Exactly solvable pieces for the spin-1 Heisenberg model on the pendant-spin prismatic pentagonal lattice, J = (1, 1/2, 3/4, 2/3, 1/2)

Spins 1 sit on the infinite prismatic pentagonal lattice with one extra site hanging from every site. Its 2D cell has six sites (A, B1, B2, C1, C2, D), and B2(−1,0) is B2 shifted by (−1,0) cells. Each cell's eight bonds form five symmetry classes:
class 1, J₁ = 1: B1–B2, B1–B2(−1,0) (making chains)
class 2, J₂ = 1/2: A–B1, A–B2(0,−1) (making three-site paths)
class 3, J₃ = 3/4: A–A(1,0) (making chains)
class 4, J₄ = 2/3: B1–C1, B2–C2 (to the pendant sites, making dimers)
class 5, J₅ = 1/2: A–D (to the pendant sites, making dimers)
H = Σ J Sᵢ·Sⱼ counts each bond once, with ħ = 1. Bound the ground-state energy per site, e.

Decimal bounds are rounded outwards (lower ones down, upper ones up). Gaps and percentages come from the printed numbers.

Let cₖ be the mean of ⟨S·S⟩ over class k. The classes have 1/3, 1/3, 1/6, 1/3 and 1/6 bonds per site, so e = (1/3)c₁ + (1/6)c₂ + (1/8)c₃ + (2/9)c₄ + (1/12)c₅. An operator inequality on a small piece, averaged over its symmetry copies, constrains c₁, c₂, c₃, c₄ and c₅ in any state. Minimizing e under such constraints gives a lower bound. A piece's sites are numbered as listed, and a sum of spins shares its letter with its quantum number.

Single bonds allow −2 ≤ c₁, c₂, c₃, c₄, c₅ ≤ 1, so e ≥ −67/36, with the optimum c = (−2, −2, −2, −2, −2).

Stars.
(a) On the three-arm star {A, B1, D, B2(0,−1)}, K = S₂+S₃+S₄ and T = S₁+K give S₁·K = (1/2)T(T+1) − (1/2)K(K+1) − 1, with minimum −4 at (K, T) = (3, 2) (next −3 at (2, 1), then −2 at (1, 0)). Its bonds 1–2, 1–4 (class 2) and 1–3 (class 5) give 2c₂ + c₅ ≥ −4, which the last optimum's −6 violates.
(b) The three-arm star {A, D, A(1,0), A(−1,0)} has the levels of (a). Its bonds 1–3, 1–4 (class 3) and 1–2 (class 5) give 2c₃ + c₅ ≥ −4, which the last optimum's −6 violates.
(c) The three-arm star {B1, B2, C1, B2(−1,0)} has the levels of (a). Its bonds 1–2, 1–4 (class 1) and 1–3 (class 4) give 2c₁ + c₄ ≥ −4, which the last optimum's −6 violates.
(d) The three-arm star {B1, A, B2, C1} has the levels of (a). Its bonds 1–3 (class 1), 1–2 (class 2) and 1–4 (class 4) give c₁ + c₂ + c₄ ≥ −4, which the last optimum's −6 violates.
(e) On the four-arm star {A, B1, D, A(1,0), A(−1,0)}, K = S₂+S₃+S₄+S₅ and T = S₁+K give S₁·K = (1/2)T(T+1) − (1/2)K(K+1) − 1, with minimum −5 at (K, T) = (4, 3) (next −4 at (3, 2), then −3 at (2, 1)). Its bonds 1–2 (class 2), 1–4, 1–5 (class 3) and 1–3 (class 5) give c₂ + 2c₃ + c₅ ≥ −5, which the last optimum's −8 violates.
By (a), (b), (c), (d) and (e), e = (1/48)(2c₂ + c₅) + (7/144)(2c₃ + c₅) + (1/9)(2c₁ + c₄) + (1/9)(c₁ + c₂ + c₄) + (1/72)(c₂ + 2c₃ + c₅) ≥ −1/12 − 7/36 − 4/9 − 4/9 − 5/72 = −89/72, now at c = (−1, −1, −1, −2, −2).

Trial states give upper bounds.
Point the spins in a plane, with A at 0°, B1 at 180°, B2 at 45°, C1 at 0°, C2 at 225°, D at 180°, and turn them by 90° and 225° per cell along the two axes. Then c₁ = cos 135°, c₂ = cos 180°, c₃ = cos 90°, c₄ = cos 180° and c₅ = cos 180°, so e ≤ −0.7079.
Put B1, C2 and D down and A, B2 and C1 up, reversing with each step along the second axis. Then 2 of 2, 2 of 2, 0 of 1, 2 of 2 and 1 of 1 bonds are antiparallel, so c = (−1, −1, 1, −1, −1) and e ≤ −49/72 < −0.6805.
On each antiparallel bond, with i up and j down, now apply exp(−2iθ SˣᵢSʸⱼ), and write s = sin θ, u = cos θ. These gates commute, and a partner of spin S shortens a site's mean spin by u^(2S). Summing 2S over a site's partners gives m = 6 (A), 8 (B1, B2) and 2 (C1, C2, D). With g = uᵐ⁻¹, a gated bond's ⟨S·S⟩ is multiplied by gᵢgⱼ + s(gᵢ + gⱼ), and any other's by u^(2S) for each partner that its ends don't share:
  c₁ = −u¹⁴ − 2su⁷
  c₂ = −u¹² − su⁵ − su⁷
  c₃ = u¹²
  c₄ = −u⁸ − su − su⁷
  c₅ = −u⁶ − su − su⁵
At s = 0.19, c ≈ (−1.1072, −1.1424, 0.8020, −1.2168, −1.2554) and e ≤ −0.8342.
Or isolate the bond {A, D} and the bonds {B1, C1} and {B2, C2}, repeated in every cell. Rotation-averaged ground states make all other bonds vanish. So e ≤ (−1 − 2 × 4/3)/6 = −11/18 < −0.6111.

Each row keeps the pieces above it, except in the last column. Gaps run from the exact fractions above to the −0.8342 of the gated state, relative to its magnitude.
pieces added | inequalities kept for these pieces (the strongest for each left side) | e ≥ | gap | e ≥ from these and single bonds
single bonds | 10 | −1.8612 | 123% | −1.8612
stars | 21 | −1.2362 | 48% | −1.2362
Of the inequalities kept in all rows together, 16 aren't printed above, as no bound in the table needs them.

So −1.2362 ≤ e ≤ −0.8342. The gated state leaves slack 0.4598 in (a), 4.3486 in (b), 0.5688 in (c), 0.5336 in (d) and 4.2062 in (e). Multiplied by 1/48, 7/144, 1/9, 1/9 and 1/72, that is 2%, 53%, 16%, 15% and 15% of the gap of 0.4020 (101% in all, owing to rounding). With e ≤ −0.8342, the inequalities above force c₁ ≤ 0.394.

Varying J₅ alone also uses:
  c₂ + 2c₃ ≥ −4, from equal weights on the three-arm star {A, B1, A(1,0), A(−1,0)}
The bound is then a broken line:
J₅ | optimal c | e ≥
0 to 3/8 | (−1, −1, −3/2, −2, −1) | −163/144 − (1/6)J₅
3/8 to 2 | (−1, −1, −1, −2, −2) | −77/72 − (1/3)J₅